Consistent marginals for the chain with the chiral three-spin term XXZ in a field

Each site n ∈ ℤ has a spin ½, with Pauli matrices Xₙ, Yₙ, Zₙ, and

H = Σₙ [XₙXₙ₊₁Zₙ₊₂ − 0.25 Zₙ].

Bound the ground-state energy per site, e, by requiring a cluster's density matrix to look translation invariant.

Gaps and percentages come from the printed, rounded numbers.

On sites 1, 2, 3, sharing each term equally among its copies gives

K = X₁X₂Z₃ − (1/12) (Z₁ + Z₂ + Z₃),

whose translates add up to H. The sectors of K begin at −(1 + 2√37)/12 ≈ −1.09713 for even parity of the number of steps down from all spins up and −13/12 for odd. So e ≥ −1.0972 (bounds are verified and rounded outwards). Averaged over translations, the true state has the same reduced density matrix (marginal) on sites 1, 2 and on 2, 3, and minimizing ⟨K⟩ under that condition raises the bound to −1.0176. To see what matters, each row below requires one more operator to have the same mean on all its copies in the cluster. Each was picked for its gain and simplicity, from up to 13 tried at that step.

operator | copies' means in the previous optimal density matrix | e ≥ | part of the full gain so far
Zₙ | 0.16, 0.16, 1.00 | −1.0308 | 83%
ZₙZₙ₊₁ | 1.00, 0.06 | −1.0176 | 100%

The multipliers of these conditions add terms that cancel between translates. Rounded, they give the certificate

K′ = X₁X₂Z₃ − 0.12 Z₁ − 0.13 Z₂ + 0.02 Z₁Z₂ − 0.02 Z₂Z₃.

On ↑↑↓, ↑↓↑, ↓↑↑, ↓↓↓ the matrix is [[−0.21, 0, 0, −1], [0, 0.01, 1, 0], [0, 1, −0.05, 0], [−1, 0, 0, 0.25]]. The sectors of K′ begin at −1.02005 for even parity and −1.02045 for odd. So e ≥ −1.0205. The last row's −1.0176 uses the multipliers before rounding, in a separate certificate.

On sites 1…4, equal shares give −0.8431, and equal marginals on 1, 2, 3 and on 2, 3, 4 give −0.75.

operator | copies' means in the previous optimal density matrix | e ≥ | part of the full gain so far
Zₙ | 0.59, 0.17, 0.59, 1.00 | −0.75 | 100%

Rounded, the multipliers of these conditions give

K″ = 0.5 X₁X₂Z₃ + 0.5 X₂X₃Z₄ − 0.25 Z₂.

The sectors of K″ begin at −0.75 for even parity and −0.75 for odd. So e ≥ −0.75.

Matrix-product states of bond dimension χ give e ≤ −0.583 (χ = 2), −0.6224 (χ = 4) and −0.6243 (χ = 8 to 32). The best product state found has −0.5379, so the correlation energy is about 0.0864. The table's three lower bounds impose no condition, equal means for the terms of H, and equal marginals. The gap from the third to −0.6243 is given relative to the correlation energy.

cluster | states | no condition | terms of H | marginals | gap | time
1, 2, 3 | 8 | −1.0972 | −1.0308 | −1.0176 | 455% | 0.02 s
1…4 | 16 | −0.8431 | −0.75 | −0.75 | 145% | 0.02 s
1…5 | 32 | −0.736 | −0.695 | −0.643 | 22% | 0.03 s
1…6 | 64 | −0.725 | −0.667 | −0.642 | 20% | 0.07 s
1…7 | 128 | −0.708 | −0.658 | −0.6323 | 9.3% | 0.5 s

Hence −0.6323 ≤ e ≤ −0.6243. The lower bound comes from the marginals on sites 1…7, by a separate certificate that is not printed. On sites 1…7, operators outside H close 76% of the gap left at −0.658.

uncertified mean | optimum on 3 spins | on 7 | trial state
XₙXₙ₊₁Zₙ₊₂ | −0.980 | −0.490 | −0.469
Zₙ | 0.148 | 0.568 | 0.621
ZₙZₙ₊₁ | 0.148 | 0.590 | 0.623

The optimum has entropy under 0.01 bits on sites 1, 2, 3 but 0.98 on 1, 2, a drop that no translation-invariant state can have. On 1…7 the drop is 0.75 bits.

With coefficient g on O = Zₙ, equal marginals within sites 1…6 and freshly optimized trial states with χ ≤ 16 give:

g | e ≥ | e ≤ | product state | gap | ⟨O⟩ at the optimum | in the trial state
−0.125 | −0.594 | −0.552 | −0.459 | 45% | 0.262 | 0.522
−0.25 | −0.642 | −0.6243 | −0.5379 | 20% | 0.500 | 0.621
−0.375 | −0.7138 | −0.7065 | −0.6206 | 8.5% | 0.640 | 0.689
−0.5 | −0.7993 | −0.7960 | −0.7071 | 3.7% | 0.720 | 0.741
−0.75 | −0.99174 | −0.99103 | −0.89106 | 0.71% | 0.810 | 0.814